A quantum dot of 22 unit cubes in three layers

Layer 1:
· · · · · ·
A B · · · ·
· C D E · ·
· · · · · ·

Layer 2:
· F · · · ·
G H I · · ·
· J K L M N
O P Q R · ·

Layer 3:
· · · · · ·
· · S · · ·
· · T · U V
· · · · · ·

Layers are stacked along z, with x to the right and y up the page. Bound the lowest eigenvalue λ of the continuum −∇² in the union of A to V, with ψ = 0 on its surface. How is the kinetic energy shared between the directions?

Bounds, including the ranges in percent, are rounded outwards (lower ones down, upper ones up). Gaps and those ranges come from the printed bounds.

Enlarging the dot lowers λ, so the enclosing 6×4×3 box gives λ ≥ π²(1/36 + 1/16 + 1/9) ≥ 1.987. The ball of the same volume 22, with a radius just under 1.7383, lies lower too (Faber–Krahn), so λ ≥ π²/1.7383² ≥ 3.266. Along a wall-to-wall chord of length ℓ, the kinetic energy is at least π²/ℓ² per unit probability. Summed over the axis-parallel chords through a point, 1/ℓ² is 1/25 + 1/9 + 1/9 = 59/225 in K; 1/25 + 1/16 + 1/4 = 141/400 in J; 1/16 + 1/9 + 1/4 = 61/144 in H; 1/9 + 1/9 + 1/4 = 17/36 in I; 1/25 + 1/4 + 1/4 = 27/50 in L; 1/9 + 1/4 + 1/4 = 11/18 in C; and no less in A, B, D, E, F, G, M, N, O, P, Q, R, S, T, U and V. So λ ≥ 59π²/225 ≥ 2.588.

A plane section, which costs at least its own lowest level (certified separately), can replace two of the chords. Each cube then pays for its section and for the chord normal to it.

normal | sections and their lower bounds | a cheapest cube | λ ≥
x | DIKQST 4.31; BCFHJP 4.48; ELR 9.58; AG, MU, NV 12.33; O 19.73 | K: 4.31 + π²/25 | 4.70
y | CDEJKLMNTUV 3.19; ABGHIS 4.66; OPQR 10.48; F 19.73 | J: 3.19 + π²/16 | 3.80
z | FGHIJKLMNOPQR 2.57; ABCDE 8.51; ST, UV 12.33 | K: 2.57 + π²/9 | 3.66

The inscribed 3×1×2 box CDEJKL gives λ ≤ 49π²/36 ≤ 13.44. A better trial state mixes the normalized ground states of four boxes, each extended by zero: u₁ on CDEJKL (3×1×2, level 13.44), u₂ on HIJKPQ (2×3×1, level 13.44), u₃ on BCHJ (1×2×2, level 14.81) and u₄ on IKST (1×2×2, level 14.81). Where they overlap, (∫uᵢuⱼ, ∫∇uᵢ·∇uⱼ) is (0.348, 1.63) for u₁u₂; (0.214, 1.30) for u₁u₃; (0.136, 0.151) for u₁u₄; (0.291, 1.77) for u₂u₃ and u₂u₄. These are rounded to the safe side, and ψ = 2u₁ + 2u₂ + u₃ + u₄ has ∫ψ² ≥ 16.512 and ∫|∇ψ|² ≤ 170.144, so λ ≤ 10.31.

Hersch's method gives each shared face its own number p, and adds p∫ψ² over that face to the energy on one side and −p∫ψ² on the other, which changes nothing in total. Each cube then separates into intervals with these Robin coefficients at their ends (∞ at walls), and λ is at least the lowest cube's level. The table gives each interval's two coefficients and its ground state, with rounded constants and coordinates measured within the cube, and adds up the exact levels, each rounded down.

cube | x ends: ground state | y | z | level ≥
A | (∞, −2.4): sinh(2.36x) | (∞, ∞): sin(πy) | (∞, 0.1): sin(1.63z) | −5.56 + 9.86 + 2.66 = 6.96
B | (2.4, ∞): sin(2.36(1−x)) | (−0.3, ∞): sin(1.35(1−y)) | (∞, −1.1): sinh(0.553z) | 5.58 + 1.82 − 0.31 = 7.09
C | (∞, 0.7): sin(1.92x) | (∞, 0.3): sin(1.74y) | (∞, −0.9): sin(0.542z) | 3.68 + 3.03 + 0.29 = 7.00
D | (−0.7, 0.8): sinh(0.668(1−x) + 1.2) | (∞, ∞): sin(πy) | (∞, −1.7): sinh(1.55z) | −0.45 + 9.86 − 2.42 = 6.99
E | (−0.8, ∞): sin(0.759(1−x)) | (∞, ∞): sin(πy) | (∞, −1.9): sinh(1.80z) | 0.57 + 9.86 − 3.24 = 7.19
F | (∞, ∞): sin(πx) | (−3.5, ∞): sinh(3.49(1−y)) | (∞, ∞): sin(πz) | 9.86 − 12.21 + 9.86 = 7.51
G | (∞, −2.3): sinh(2.25x) | (∞, ∞): sin(πy) | (−0.1, ∞): sin(1.50(1−z)) | −5.06 + 9.86 + 2.26 = 7.06
H | (2.3, 0.1): sin(1.18x + 0.47) | (−0.1, 3.5): sin(1.16(1−y) + 0.32) | (1.1, ∞): sin(2.06(1−z)) | 1.39 + 1.35 + 4.24 = 6.98
I | (−0.1, ∞): sin(1.50(1−x)) | (−1.2, ∞): sinh(0.790(1−y)) | (∞, 2.1): sin(2.31z) | 2.26 − 0.63 + 5.33 = 6.96
J | (∞, −0.3): sin(1.35x) | (1.9, 0.1): sin(1.12y + 0.53) | (0.9, ∞): sin(1.99(1−z)) | 1.82 + 1.26 + 3.97 = 7.05
K | (0.3, 1.8): cos(1.22x − 0.24) | (2.1, 1.2): cos(1.58y − 0.93) | (1.7, 2.5): cos(1.74z − 0.77) | 1.48 + 2.48 + 3.01 = 6.97
L | (−1.8, 2.9): sinh(1.78(1−x) + 0.71) | (1.9, ∞): sin(2.27(1−y)) | (1.9, ∞): sin(2.27(1−z)) | −3.16 + 5.14 + 5.14 = 7.12
M | (−2.9, 1.7): cosh(2.90(1−x) + 0.67) | (∞, ∞): sin(πy) | (∞, 2.9): sin(2.44z) | −8.44 + 9.86 + 5.96 = 7.38
N | (−1.7, ∞): sinh(1.55(1−x)) | (∞, ∞): sin(πy) | (∞, −1.1): sinh(0.553z) | −2.42 + 9.86 − 0.31 = 7.13
O | (∞, −3.5): sinh(3.49x) | (∞, ∞): sin(πy) | (∞, ∞): sin(πz) | −12.21 + 9.86 + 9.86 = 7.51
P | (3.5, −0.6): sin(0.633x + 0.18) | (∞, −1.9): sinh(1.80y) | (∞, ∞): sin(πz) | 0.40 − 3.24 + 9.86 = 7.02
Q | (0.6, 0.8): cos(1.12x − 0.49) | (∞, −2.1): sinh(2.03y) | (∞, ∞): sin(πz) | 1.24 − 4.12 + 9.86 = 6.98
R | (−0.8, ∞): sin(0.759(1−x)) | (∞, −1.9): sinh(1.80y) | (∞, ∞): sin(πz) | 0.57 − 3.24 + 9.86 = 7.19
S | (∞, ∞): sin(πx) | (−0.5, ∞): sin(1.17(1−y)) | (−2.1, ∞): sinh(2.03(1−z)) | 9.86 + 1.35 − 4.12 = 7.09
T | (∞, ∞): sin(πx) | (∞, 0.5): sin(1.84y) | (−2.5, ∞): sinh(2.46(1−z)) | 9.86 + 3.37 − 6.08 = 7.15
U | (∞, 2.6): sin(2.40x) | (∞, ∞): sin(πy) | (−2.9, ∞): sinh(2.88(1−z)) | 5.74 + 9.86 − 8.31 = 7.29
V | (−2.6, ∞): sinh(2.57(1−x)) | (∞, ∞): sin(πy) | (1.1, ∞): sin(2.06(1−z)) | −6.61 + 9.86 + 4.24 = 7.49

Hence λ ≥ 6.96, set by A and I, which beats the planes' 4.70. Subdividing tightens this. Each row below uses the optimal p on its grid for the lower bound, and Rayleigh–Ritz with piecewise triquadratic functions for the upper one. Graded parts grow as 1:3:5 from both ends.

parts per side | numbers p | functions | lower | upper | gap/upper | time
1 | 30 | 61 | 7.03 | 8.62 | 18% | 10 ms
2 equal | 384 | 891 | 7.44 | 8.42 | 12% | 60 ms
4 equal | 3648 | 9079 | 7.83 | 8.32 | 5.9% | 0.9 s
4 graded | 3648 | 9079 | 7.95 | 8.29 | 4.1% | 1.0 s
6 graded | 12960 | 33011 | 8.09 | 8.27 | 2.2% | 11 s

Let T be the ground state's kinetic energy along one axis. Multiplying that term by t is the same as dividing lengths along the axis by √t, and the new level is at most 8.27 + (t − 1)T.

axis | t | lower | upper | hence
x | 0.64 | 7.10 | 7.40 | T ≤ 3.25
x | 1.44 | 8.76 | 9.11 | T ≥ 1.11
y | 0.64 | 6.88 | 7.16 | T ≤ 3.87
y | 1.44 | 8.91 | 9.28 | T ≥ 1.45
z | 0.64 | 6.57 | 6.83 | T ≤ 4.73
z | 1.44 | 9.28 | 9.67 | T ≥ 2.29

With 8.09 ≤ λ ≤ 8.27, T is 13% to 41% of λ along x (the best trial state has 25.7%), 17% to 48% of λ along y (the best trial state has 31.6%) and 27% to 59% of λ along z (the best trial state has 42.7%).